Ising model on the square lattice of alternating rows: how to share the energy among clusters

The infinite square lattice of alternating rows consists of the integer points (x, y), of type A for even y and B for odd y, with metric R² = x² + y². Each site has a spin σ = ±1, and H = Σ J σᵢσⱼ, counting each pair once, with couplings labelled by symmetry class.

class | R² | example | pairs per site
1 | 1 | (0,0) to (0,1), A–B | 1
1′ | 1 | (0,0) to (1,0), A–A | 1/2
1″ | 1 | (0,1) to (1,1), B–B | 1/2
2 | 2 | (0,0) to (1,1), A–B | 2

Bound the ground-state energy per site, E₀, for (J₁, J₁′, J₁″, J₂) = (4, 1, 2, 1), (8, 5, 4, 2) and (−5, −5, 3, 1).

With spatial averages C = ⟨σᵢσⱼ⟩, the energy per site is E = J₁C₁ + (1/2)J₁′C₁′ + (1/2)J₁″C₁″ + 2J₂C₂. If a cluster's energy ε averages to E over its symmetry images, then E₀ ≥ min ε. Equal shares divide each coefficient by the number of such terms in the cluster. Optimized shares, from a linear program, move weight between terms that are congruent under the lattice's symmetries. Consistent marginals also allow differences of congruent products that are not in H, which average to zero too. Every bound is checked exactly on all states. The clusters need not be nested, and a site's letter also stands for its value.

sites | cluster | terms in C₁, C₁′, C₁″, C₂ | states up to symmetry
4 | a (0,0), b (1,0), c (0,1), d (1,1) | 2, 1, 1, 2 | 10
6 | a (0,−1), b (1,−1), c (0,0), d (1,0), e (0,1), f (1,1) | 4, 1, 2, 4 | 24
8 | a (0,−1), b (1,−1), c (−1,0), d (0,0), e (1,0), f (2,0), g (0,1), k (1,1) | 4, 3, 2, 8 | 88
9 | a (0,−1), b (1,−1), c (2,−1), d (0,0), e (1,0), f (2,0), g (0,1), k (1,1), l (2,1) | 6, 2, 4, 8 | 168
12 | a (−1,−1), b (0,−1), c (1,−1), d (2,−1), e (−1,0), f (0,0), g (1,0), k (2,0), l (−1,1), m (0,1), o (1,1), p (2,1) | 8, 3, 6, 12 | 1120

The 4-site cluster can be checked by hand. The table below lists its states up to symmetry and a flip of all spins, with their sums of the terms in C₁, C₁′, C₁″, C₂, and their energies.
For (4, 1, 2, 1), equal shares for (C₁, C₁′, C₁″, C₂) are (2, 1/2, 1, 1), which gives ε₁ ≥ −9/2.
For (8, 5, 4, 2), equal shares are (4, 5/2, 2, 2), which gives ε₂ ≥ −17/2.
For (−5, −5, 3, 1), equal shares are (−5/2, −5/2, 3/2, 1), which gives ε₃ ≥ −6.

abcd | sums of its terms | 2ε₁ | 2ε₂ | 2ε₃
++++ | 2, 1, 1, 2 | 15 | 33 | −8
+++− | 0, 1, −1, 0 | −1 | 1 | −8
++−− | −2, 1, 1, −2 | −9 | −15 | 4
+−++ | 0, −1, 1, 0 | 1 | −1 | 8
+−+− | 2, −1, −1, −2 | 1 | −1 | −12
+−−+ | −2, −1, −1, 2 | −7 | −17 | 16

For (4, 1, 2, 1), take σ = −1 on type A and σ = +1 on type B. Its moments (C₁, C₁′, C₁″, C₂) are (−1, 1, 1, −1), so E₀ ≤ −9/2. The table gives a lowest state of each cluster under equal shares, and its lower bounds. Gaps, in brackets, are relative to the ordering energy (a uniformly random configuration’s energy minus this one’s), 9/2. Consistent marginals gain nothing over optimized shares on these clusters. An entry “same” repeats the bound to its left.

sites | lowest state | equal | optimized
4 | ++−− | −9/2 | same
6 | ++−−++ | −9/2 | same
8 | +−−−+++− | −29/6 (7.4%) | −9/2
9 | +++−−−+++ | −9/2 | same
12 | ++++−−−−++++ | −9/2 | same

So E₀ = −9/2. On 8 sites equal shares pick +−−−+++−, which, averaged over the cluster's symmetries, gives ⟨ae⟩ = 1 but ⟨ac⟩ = −1, although these are congruent.

For (8, 5, 4, 2), take σ = −1 only where x + y ≡ 0 mod 2 (4-site cell). Its moments are (−1, −1, −1, 1), so E₀ ≤ −17/2. Gaps, in brackets, are relative to the ordering energy, 17/2. Consistent marginals gain nothing over optimized shares on these clusters.

sites | lowest state | equal | optimized
4 | +−−+ | −17/2 | same
6 | +−−++− | −17/2 | same
8 | +−−−+++− | −55/6 (7.8%) | −17/2
9 | +−+−+−+−+ | −17/2 | same
12 | +−+−−+−++−+− | −17/2 | same

So E₀ = −17/2.

For (−5, −5, 3, 1), take σ = −1 only where x ≡ 0 mod 2 (4-site cell). Its moments are (1, −1, −1, −1), so E₀ ≤ −6. Gaps, in brackets, are relative to the ordering energy, 6. Consistent marginals gain nothing over optimized shares on these clusters.

sites | lowest state | equal | optimized
4 | +−+− | −6 | same
6 | +−+−+− | −6 | same
8 | +−++−−+− | −22/3 (22%) | −6
9 | +−++−++−+ | −6 | same
12 | +−+−+−+−+−+− | −6 | same

So E₀ = −6.

The linear programs for the two largest clusters took 0.07 s on 9 sites and 0.6 s on 12 sites.